A moment bootstrap for the t–J model on a chain with four-rings and four sites per cell at n = 3/4

Spin-½ electrons move on an infinite one-dimensional lattice with sites A, B, C and D in each cell, and the operators c are projected so that no site is doubly occupied. Each cell's bonds, with the far end's cell offset in brackets, are of four types:
  α: A–C, B–C
  β: C–D
  γ: A–B(1)
  δ: C–C(1)
Coordination numbers are 2 for A and B, 5 for C, and 1 for D.

  H = Σ_bonds [−t T_ij + J(S_i·S_j − (1/4) n_i n_j)],

with T_ij = Σ_σ (c†_iσ c_jσ + h.c.), n_i = n_i↑ + n_i↓ and S_i the spin at i. Here t = 1 and J = 0.4. There are n = 3/4 electrons per site, or 3 per cell, and e is the ground-state energy per site. Which families of operators raise the lower bound on e most?

Bounds on e are rounded outwards (lower ones down, upper ones up). Gaps and percentages come from the rounded bounds.

For any operators O_a, the matrix ⟨O_a† O_b⟩ is positive semidefinite. The expectation values (moments) of a ground state averaged over the symmetries of H obey this. So the least energy of all symmetric moments that do, and that have the given density, is a lower bound, which a sum of squares certifies. Sites are named by position, so B1 is site B of cell 1. The equations of motion
  [c↑(A0), H] = −[c↑(C0) + c↑(B1)] − 0.1 [n(C0) + n(B1)] c↑(A0) + 0.2([S(C0) + S(B1)]·σ c(A0))↑ + 0.5 n(A0) [c↑(C0) + c↑(B1)] − (S(A0)·σ [c(C0) + c(B1)])↑,
  [c↑(C1), H] = −[c↑(C0) + c↑(A1) + c↑(B1) + c↑(D1) + c↑(C2)] − 0.1 [n(C0) + n(A1) + n(B1) + n(D1) + n(C2)] c↑(C1) + 0.2([S(C0) + S(A1) + S(B1) + S(D1) + S(C2)]·σ c(C1))↑ + 0.5 n(C1) [c↑(C0) + c↑(A1) + c↑(B1) + c↑(D1) + c↑(C2)] − (S(C1)·σ [c(C0) + c(A1) + c(B1) + c(D1) + c(C2)])↑,
  [c↑(D0), H] = −c↑(C0) − 0.1 n(C0) c↑(D0) + 0.2(S(C0)·σ c(D0))↑ + 0.5 n(D0) c↑(C0) − (S(D0)·σ c(C0))↑
suggest which O to try, with σ the Pauli matrices.

Positive density matrices on single bonds, kept throughout, give e ≥ −0.9382. At that optimum the amplitudes g = ⟨c†_i↑ c_j↑⟩ around site C have Σg² = 2 × 0.1574² + 0.1135² + 2 × 0.2444² ≈ 0.182, within Pauli's limit ⟨n↑⟩(1 − ⟨n↑⟩) = 0.256 × 0.744 ≈ 0.190. Operators are taken from windows: those of radius 0 and 1, counted in bonds, around the sites A0 C0 D0 B1 C1 D1 hold 6 and 10 sites. Taking as O every c_i and c†_i in the largest window gives −0.9136. That optimum has Σg² = 2 × 0.1518² + 0.0916² + 2 × 0.1606² ≈ 0.106. The site is empty, spin up or spin down with probabilities 0.321, 0.3395 and 0.3395, and Cauchy–Schwarz limits Σg² to 0.321 × 0.3395 ≈ 0.109.

Upper bounds come from trial states. Uncorrelated sites, filled at random, have energy −9/128. A Fermi sea with one fixed spin direction on each site (a net spin of 0.38 per site) gives e ≤ −0.5061. Matrix-product states of bond dimension 16, 40 and 100 give e ≤ −0.6451, −0.6463 and −0.6465. A gap is the distance from a lower bound to −0.6465, relative to the energy −9/128 + 0.6465 ≈ 0.5762 gained over the uncorrelated sites.

Each round now tries every remaining family and keeps the best. One-site operators fill the window of radius 1, and the others that of radius 0, which has 6 bonds. Here a pair i, j is a bond; a triple i, j, k is any three connected sites; l is two bonds from i; ñ_i = n_i − 2/3. Adjoints and all spin components are included. The 4-site ρ is the density matrix of the sites A0 C0 B1 C1 and A0 B0 C0 D0. A ground state also has ⟨[H, O]⟩ = 0, which is tried for number-conserving O of low degree whose equation needs no new moments. Trials above a size limit were skipped. Each entry is the rise of the rounded lower bound, in percent of the distance 0.2671 from −0.9136 to the upper bound, and 0 stands for anything under 0.05.
family | new moments at first | round 1 | round 2 | round 3 | round 4 | round 5 | round 6
{n_i, S_i, c†_i c_j} | 100 | 37.9 | 0.3 | 1.3 | 0 | not tried | not tried
c_i c_j | 18 | 0 | 0.8 | 1.4 | 0 | 0 | 0
ñ_i c_j | 61 | 14.6 | 1.9 | 2.6 | kept | kept | kept
S_i c_j | 80 | 74.6 | kept | kept | kept | kept | kept
ñ_i ñ_j | 11 | 0 | 0 | 0.1 | 0 | 0 | 0
c†_i c_j c_k | 326 | 10.0 | 6.1 | kept | kept | kept | kept
ñ_i ñ_j c_k | 160 | 12.4 | 2.3 | 2.6 | not tried | not tried | not tried
c_i c_j c_k | 138 | 0 | 0 | 2.1 | 0.2 | 0 | 0
c†_i c_l | 33 | 0 | 0 | 0 | 0 | 0 | 0
S_i c_l | 98 | 0 | 3.6 | 1.3 | 1.3 | kept | kept
S_i S_l | 27 | 0 | 0 | 0 | 0 | 0 | 0
4-site ρ | 109 | 61.0 | 5.0 | 2.5 | 0.5 | 0.2 | 0.2
⟨[H, O]⟩ = 0 | 0 | no equations | no equations | 0.2 | 0.2 | 0.2 | kept
Once S_i c_j is in, the gain from S_i c_l grows from 0% to 3.6%. Once c†_i c_j c_k is in, the gain from c_i c_j c_k grows from 0% to 2.1%. Most of what 4-site ρ offered in round 1 is also supplied by S_i c_j. Most of what {n_i, S_i, c†_i c_j} offered in round 1 is also supplied by S_i c_j.

In the ladder each row adds to those above it. The last columns are some uncertified means at one optimum. Sums and limits use their unrounded values.
added | moments | largest matrix | seconds for this solve alone | lower bound | gap | T_ij on α | S_i·S_j on α | S_i·S_j on β | T_ij on γ | T_ij on δ | Σg² | its Cauchy–Schwarz limit
bonds only | 15 | 2 | <0.1 | −0.9382 | 51% | 0.630 | −0.231 | −0.304 | 0.406 | 0.978 | 0.182 | 0.125
c_i | 30 | 10 | <0.1 | −0.9136 | 46% | 0.607 | −0.294 | −0.431 | 0.574 | 0.642 | 0.106 | 0.109
S_i c_j | 110 | 22 | <0.1 | −0.7143 | 12% | 0.525 | −0.151 | −0.179 | 0.506 | 0.398 | 0.062 | 0.115
c†_i c_j c_k | 450 | 70 | 0.7 | −0.6980 | 8.9% | 0.497 | −0.149 | −0.166 | 0.457 | 0.407 | 0.061 | 0.116
ñ_i c_j | 534 | 82 | 0.9 | −0.6910 | 7.7% | 0.481 | −0.143 | −0.163 | 0.444 | 0.413 | 0.060 | 0.117
S_i c_l | 669 | 94 | 1 | −0.6874 | 7.1% | 0.480 | −0.134 | −0.159 | 0.447 | 0.416 | 0.060 | 0.117
⟨[H, O]⟩ = 0 | 669 | 94 | 1 | −0.6869 | 7.0% | 0.489 | −0.130 | −0.162 | 0.447 | 0.423 | 0.061 | 0.118
4-site ρ | 711 | 94 | 1 | −0.6864 | 6.9% | 0.489 | −0.128 | −0.159 | 0.446 | 0.424 | 0.061 | 0.118
A spin with five neighbours has Σ_j S_i·S_j ≥ −1.75. In the row 'c_i', site C holds a spin with probability 0.679, which allows −1.188, yet the sum is −1.555. The later rows respect this to 0.01 at that site.

From the bound −0.6864 after round 6, leaving out c_i costs 0.0280; S_i c_j costs 0.0263; c†_i c_j c_k costs 0.0076; S_i c_l costs 0.0027; ñ_i c_j costs 0.0014; ⟨[H, O]⟩ = 0 costs 0.0005; 4-site ρ costs 0.0005.

The gap 0.0399 of the best bound splits among the terms of H by the difference of their uncertified means:
term | coefficient per site | mean in the bound | in the best trial state | part of the gap
T_ij on α bonds | −0.5 | 0.489 | 0.476 | 0.007
S_i·S_j on α bonds | 0.2 | −0.128 | −0.080 | 0.010
n_i n_j on α bonds | −0.05 | 0.402 | 0.403 | −0.00005
T_ij on β bonds | −0.25 | 0.376 | 0.435 | −0.015
S_i·S_j on β bonds | 0.1 | −0.159 | −0.085 | 0.007
n_i n_j on β bonds | −0.025 | 0.520 | 0.470 | 0.001
T_ij on γ bonds | −0.25 | 0.446 | 0.377 | 0.017
S_i·S_j on γ bonds | 0.1 | −0.275 | −0.385 | −0.011
n_i n_j on γ bonds | −0.025 | 0.505 | 0.560 | −0.001
T_ij on δ bonds | −0.25 | 0.424 | 0.341 | 0.021
S_i·S_j on δ bonds | 0.1 | −0.073 | −0.031 | 0.004
n_i n_j on δ bonds | −0.025 | 0.343 | 0.328 | 0.0004

Result: −0.6864 ≤ e ≤ −0.6465, a gap of 6.9%. The best mean-field energy found, −0.5061, is too high by 0.1404 to 0.1803.